Sharing out the kinetic energy in H₈⁷⁺ as a square antiprism

Nuclei 1–4 (charge 1) are at height z = 0.75, 1.05 from the z axis, at azimuths 0°, 90°, 180° and 270°; nuclei 5–8 (charge 1) are at height z = −0.75, 1.05 from the z axis, at azimuths 45°, 135°, 225° and 315°. They are held fixed. An electron in ℝ³, at distances r₁, …, r₈ from them, has H = −½Δ − 1/r₁ − … − 1/r₈ in atomic units. How well do fragments of fewer than 8 nuclei bound its ground energy E from below?

Bounds are rounded outwards (lower ones down, upper ones up). Gaps, and the percentages of them closed, come from the printed bounds.

The point group D₄d makes all 8 sites equivalent. The distances are
site | to 1 | to 2 | to 3 | to 4 | to 5 | to 6 | to 7 | to 8
1 | 0 | 1.48 | 2.1 | 1.48 | 1.70 | 2.45 | 2.45 | 1.70

If H is an average of Hamiltonians with charges on fewer sites, E is at least the average of their ground energies, since H's ground state is a trial state for each of these fragments. If each fragment's weight is shared among its images under D₄d, it's enough to match the total charge 8 on {1–8}. Single atoms do best with charge 8 each, which gives E ≥ −32. For more sites, a search with linear programs picks weights, and charges in steps of 0.5. Beyond pairs it skips some sets of sites, favouring the most spread out. Pairs are certified in spheroidal coordinates, larger fragments by Birman–Schwinger.

With nearest-neighbour pairs:
−½Δ − 4/r₁ − 4/r₂ (sites 1.48 apart) ≥ −10.90, weight 1
Its images average to H, so E ≥ −10.90.

With all pairs:
−½Δ − 4/r₁ − 4/r₆ (sites 2.45 apart) ≥ −9.65, weight 1
Its images average to H, so E ≥ −9.65.

With triples:
−½Δ − 2.5/r₁ − 2.5/r₃ − 2.5/r₅ (sites 2.1, 1.70, 2.45 apart) ≥ −6.04, weight 2/3
−½Δ − 3/r₁ − 3/r₃ − 3/r₅ ≥ −7.91, weight 1/3
The charges add up: (2/3)(7.5) + (1/3)(9) = 8 on {1–8}. So E ≥ −(2/3)(6.04) − (1/3)(7.91) ≥ −6.67.

With quadruples:
−½Δ − 2/r₁ − 2/r₃ − 2/r₅ − 2/r₇ (sites 2.1, 1.70, 2.45, 2.45, 1.70, 2.1 apart) ≥ −5.51, weight 1
Its images average to H, so E ≥ −5.51.

With quintuples:
−½Δ − 1.5/r₁ − 1.5/r₂ − 1.5/r₃ − 1.5/r₅ − 2/r₇ (sites 1.48 or more apart) ≥ −5.40, weight 1
Its images average to H, so E ≥ −5.40.

With sextuples:
−½Δ − 1/r₁ − 1/r₂ − 1/r₃ − 1/r₄ − 1.5/r₅ − 1.5/r₇ (sites 1.48 or more apart) ≥ −4.46, weight 2/3
−½Δ − 1.5/r₁ − 1.5/r₂ − 1.5/r₃ − 1.5/r₄ − 2/r₅ − 2/r₇ ≥ −6.82, weight 1/3
The charges add up: (2/3)(7) + (1/3)(10) = 8 on {1–8}. So E ≥ −(2/3)(4.46) − (1/3)(6.82) ≥ −5.25.

All 8 nuclei together, with 18 Sturmian shells each, give −5.0853 ≤ E ≤ −5.0840 in 2.0 s. Gaps are measured from −5.0840.
fragments | site sets tried | lower | gap/(−E) | previous gap closed | added time
atoms | 1 | −32 | 529% | – | –
nearest-neighbour pairs | 1 | −10.90 | 114% | 78% | 40 ms
all pairs | 4 | −9.65 | 90% | 21% | 0.1 s
triples | 4 | −6.67 | 31% | 65% | 11 s
quadruples | 4 | −5.51 | 8.4% | 73% | 7.0 s
quintuples | 4 | −5.40 | 6.2% | 26% | 12 s
sextuples | 4 | −5.25 | 3.3% | 47% | 15 s

By weight, the chosen pairs are 2.45 apart, against 1.91 over all 28 pairs. Searching again without one pair and its equivalents takes −9.65 to −9.94 for {1,6}. The pair bound lets each fragment choose its own state, with these uncertified moments:
state | ⟨−½Δ⟩ | ⟨1/r⟩ at 1–8
{1,6}, charges 4, 4 | 7.94 | 2.20
all 8 | 0.85 | 0.742
On average they pay 7.94 of kinetic energy for 17.6 of attraction, where the real state pays 0.85 for 5.9.

The nuclei repel by at least 15.25, so the −10.90 from nearest-neighbour pairs, unlike the atoms' bound, puts this geometry above −0.5, the energy of hydrogen and 7 distant bare nuclei.